A particle in a wavy disc with the harmonics 2 and 4

A hard wall follows (1.25ρ cos t, ρ sin t), with ρ = 1 − 0.15 cos 2t + 0.05 cos 4t. Bound the lowest eigenvalue λ of the continuum −∇² inside.

Bounds, including those on the sums u and v, are rounded outwards (lower ones down, upper ones up). Percentages come from the printed bounds.

The area is 1.265625π, so Faber–Krahn gives λ ≥ 4.569. In polar coordinates, these two sums solve −∇²ψ = k²ψ exactly, for k = 2.13 and 2.16:

u = J₀(2.13r) − 0.13 J₂(2.13r) cos 2θ + 0.63 J₄(2.13r) cos 4θ + 5.3 J₆(2.13r) cos 6θ
v = J₀(2.16r) − 0.12 J₂(2.16r) cos 2θ + 0.63 J₄(2.16r) cos 4θ + 5.1 J₆(2.16r) cos 6θ

Along the part of the wall that symmetry doesn't repeat, with each term rounded to three decimals and left out if that gives zero:

t | r, θ | u on the wall | v on the wall
0° | 1.125, 0.0° | 0.004 − 0.056 + 0.040 + 0.018 = 0.006 | −0.013 − 0.052 + 0.042 + 0.018 = −0.005
7.5° | 1.120, 6.0° | 0.011 − 0.054 + 0.036 + 0.014 = 0.007 | −0.007 − 0.051 + 0.038 + 0.014 = −0.006
15° | 1.105, 12.1° | 0.027 − 0.050 + 0.025 + 0.005 = 0.007 | 0.009 − 0.047 + 0.026 + 0.005 = −0.007
22.5° | 1.088, 18.3° | 0.047 − 0.043 + 0.010 − 0.005 = 0.009 | 0.029 − 0.041 + 0.011 − 0.005 = −0.006
30° | 1.073, 24.8° | 0.063 − 0.035 − 0.005 − 0.012 = 0.011 | 0.046 − 0.032 − 0.006 − 0.012 = −0.004
37.5° | 1.068, 31.5° | 0.069 − 0.024 − 0.020 − 0.013 = 0.012 | 0.052 − 0.023 − 0.021 − 0.014 = −0.006
45° | 1.075, 38.7° | 0.061 − 0.012 − 0.031 − 0.008 = 0.010 | 0.043 − 0.011 − 0.033 − 0.009 = −0.010
52.5° | 1.094, 46.2° | 0.039 + 0.002 − 0.037 + 0.002 = 0.006 | 0.021 + 0.002 − 0.038 + 0.002 = −0.013
60° | 1.121, 54.2° | 0.008 + 0.018 − 0.032 + 0.014 = 0.008 | −0.009 + 0.016 − 0.034 + 0.015 = −0.012
67.5° | 1.151, 62.6° | −0.024 + 0.033 − 0.015 + 0.019 = 0.013 | −0.041 + 0.031 − 0.015 + 0.020 = −0.005
75° | 1.176, 71.5° | −0.051 + 0.046 + 0.013 + 0.008 = 0.016 | −0.069 + 0.043 + 0.013 + 0.008 = −0.005
82.5° | 1.194, 80.7° | −0.069 + 0.056 + 0.039 − 0.014 = 0.012 | −0.087 + 0.052 + 0.041 − 0.014 = −0.008
90° | 1.200, 90.0° | −0.076 + 0.059 + 0.050 − 0.025 = 0.008 | −0.093 + 0.055 + 0.052 − 0.026 = −0.012

A fine grid with a bound on the second derivative proves u ≥ 0.0059 and v ≤ −0.0031 on the whole wall. As v(0) = 1, a nodal domain of v lies inside, so λ ≤ 2.16² = 4.6656. If u were negative somewhere inside, that nodal domain would have the level 2.13², and so by Faber–Krahn an area of at least 1.274π. The area 1.265625π is too small. So u is positive, and by Barta λ ≥ 2.13² = 4.5369, which falls short of the first bound. Linear programs for the coefficients, which must leave a margin for the gaps in the grid, give:

highest order | lower | upper | gap/upper | time
0 | 4.01 | 5.07 | 21% | 0.1 s
2 | 4.29 | 4.87 | 12% | 0.2 s
4 | 4.47 | 4.75 | 5.9% | 0.2 s
8 | 4.600 | 4.621 | 0.45% | 0.3 s
14 | 4.6095 | 4.6118 | 0.050% | 0.4 s
22 | 4.61032 | 4.61096 | 0.014% | 0.6 s

The best lower bound, 4.61032, beats Faber–Krahn by 0.90%.